Quantum Max Cut on a graph with 12 vertices and 23 edges

On 12 qubits, hᵢⱼ = (1 − SWAPᵢⱼ)/2 projects on a singlet. Bound the top eigenvalue λ of Σ hᵢⱼ over the 23 edges 1–2, 1–5, 1–7, 2–3, 2–4, 2–12, 3–4, 3–8, 4–5, 4–8, 5–6, 5–12, 6–7, 6–9, 7–8, 7–11, 8–9, 8–12, 9–10, 9–11, 10–11, 10–12, 11–12.

Bounds are rounded outwards (lower ones down, upper ones up). Percentages come from the printed bounds, and the share of λ that the matching achieves is rounded down.

Any state's score bounds λ from below. A maximum cut, {1,3,4,7,9,12} | {2,5,6,8,10,11}, misses 1–7, 3–4, 5–6, 10–11, and scores 19/2 as a product state. Singlets on the matching 1–5, 2–4, 3–8, 6–9, 7–11, 10–12 leave 1/4 on the other edges, and score 6 + 17/4 = 10.25.

From above, a star of d edges has Σh ≤ (d+1)/2, so the positive parts of 2⟨h⟩ − 1 form a fractional matching. Its dual, yᵢ + yⱼ ≥ 1 with y = 1/2 on every vertex, gives λ ≤ (23 + 6)/2 = 14.5.

Squares of Hermitian operators are nonnegative, and expand by h² = h and {hᵢⱼ, hᵢₖ} = (hᵢⱼ + hᵢₖ − hⱼₖ)/2. Images are under (1 6)(2 9)(3 10)(4 11)(5 7)(8 12).
  (4 − 2(h₁,₂ + h₂,₃ + h₂,₄) − h₂,₁₂)² = 16 − 7(h₁,₂ + h₂,₃ + h₂,₄) − 4h₂,₁₂ − 2(h₁,₃ + h₁,₄ + h₃,₄) − (h₁,₁₂ + h₃,₁₂ + h₄,₁₂), weight 7, 2 images
  (8 − 4h₁,₂ − 3(h₂,₃ + h₂,₄ + h₂,₁₂))² = 64 − 30h₁,₂ − 24(h₂,₃ + h₂,₄ + h₂,₁₂) − 6(h₁,₃ + h₁,₄ + h₁,₁₂) − 4.5(h₃,₄ + h₃,₁₂ + h₄,₁₂), weight 4, 2 images
  (7 − 3(h₁,₅ + h₄,₅ + h₅,₆) − 2h₅,₁₂)² = 49 − 21(h₁,₅ + h₄,₅ + h₅,₆) − 15h₅,₁₂ − 4.5(h₁,₄ + h₁,₆ + h₄,₆) − 3(h₁,₁₂ + h₄,₁₂ + h₆,₁₂), weight 8, 2 images
  (8 − 2(h₂,₁₂ + h₅,₁₂) − 4h₈,₁₂ − 3(h₁₀,₁₂ + h₁₁,₁₂))² = 64 − 16(h₂,₁₂ + h₅,₁₂) − 28h₈,₁₂ − 22.5(h₁₀,₁₂ + h₁₁,₁₂) − 2h₂,₅ − 4(h₂,₈ + h₅,₈) − 3(h₂,₁₀ + h₂,₁₁ + h₅,₁₀ + h₅,₁₁) − 6(h₈,₁₀ + h₈,₁₁) − 4.5h₁₀,₁₁, weight 3, 2 images
  (3 − 2(h₂,₃ + h₂,₄ + h₃,₄))² = 9 − 6(h₂,₃ + h₂,₄ + h₃,₄), weight 4, 2 images
  (3 − 2(h₃,₄ + h₃,₈ + h₄,₈))² = 9 − 6(h₃,₄ + h₃,₈ + h₄,₈), weight 17, 2 images
The weighted sum is ≥ 0, with constant 2×7×16 + 2×4×64 + 2×8×49 + 2×3×64 + 2×4×9 + 2×17×9 = 2282. Dropping non-edges, each coefficient of −h should reach 169:
  1–2, 6–9: 7×7 + 4×30 = 169
  1–5, 6–7: 8×21 = 168, short by 1 each
  1–7, 5–6: 8×21 = 168, short by 1 each
  2–3, 9–10: 7×7 + 4×24 + 4×6 = 169
  2–4, 9–11: 7×7 + 4×24 + 4×6 = 169
  2–12, 8–9: 7×4 + 4×24 + 3×16 = 172
  3–4, 10–11: 7×2 + 4×4.5 + 3×4.5 + 4×6 + 17×6 = 171.5
  3–8, 10–12: 3×22.5 + 17×6 = 169.5
  4–5, 7–11: 8×21 = 168, short by 1 each
  4–8, 11–12: 3×22.5 + 17×6 = 169.5
  5–12, 7–8: 8×15 + 3×16 = 168, short by 1 each
  8–12: 2×3×28 = 168, short by 1
Since h ≤ 1, λ ≤ (2282 + 9)/169 < 13.5563.

Diagonalization certifies 12.3858 ≤ λ ≤ 12.3859. Measured from the lower end, the stars are 17% off and these squares 9.5%. At level k of a hierarchy, a semidefinite program finds the best sum of squares of degree-k polynomials in Paulis or swaps:
  Pauli level 1 (36 moments): λ ≤ 18.0004, 45% off
  swap level 1 (801 moments, 0.4 s): λ ≤ 12.6631, 2.2% off
  Pauli level 2 (801 moments, 0.9 s): λ ≤ 12.5041, 0.96% off

Uncertified ⟨h⟩ at swap level 1 (in brackets, the top eigenstate), for one edge of each symmetry class: 0.63 (0.60) on 1–2, 0.66 (0.74) on 1–5, 0.54 (0.44) on 1–7, 0.55 (0.52) on 2–3, 0.62 (0.70) on 2–4, 0.53 (0.51) on 2–12, 0.24 (0.09) on 3–4, 0.69 (0.75) on 3–8, 0.66 (0.64) on 4–5, 0.50 (0.50) on 4–8, 0.46 (0.43) on 5–12, 0.53 (0.54) on 8–12.

Total spin 6 scores 0. For each lower total spin S, the top eigenvalue, and its bound from swap level 1 with ⟨hS²⟩ = S(S+1)⟨h⟩ imposed:
  S = 5, irrep [11,1], dimension 12 − 1 = 11: 3.800; bound 3.801
  S = 4, irrep [10,2], dimension 66 − 12 = 54: 6.763; bound 6.998
  S = 3, irrep [9,3], dimension 220 − 66 = 154: 9.109; bound 9.542
  S = 2, irrep [8,4], dimension 495 − 220 = 275: 10.943; bound 11.339
  S = 1, irrep [7,5], dimension 792 − 495 = 297: 12.015; bound 12.389
  S = 0, irrep [6,6], dimension 924 − 792 = 132: 12.386; bound 12.614
Only S = 0 and 1 have bounds reaching λ.

By the printed squares alone, the matching achieves 10.25/13.5563 ≥ 75.6% of λ.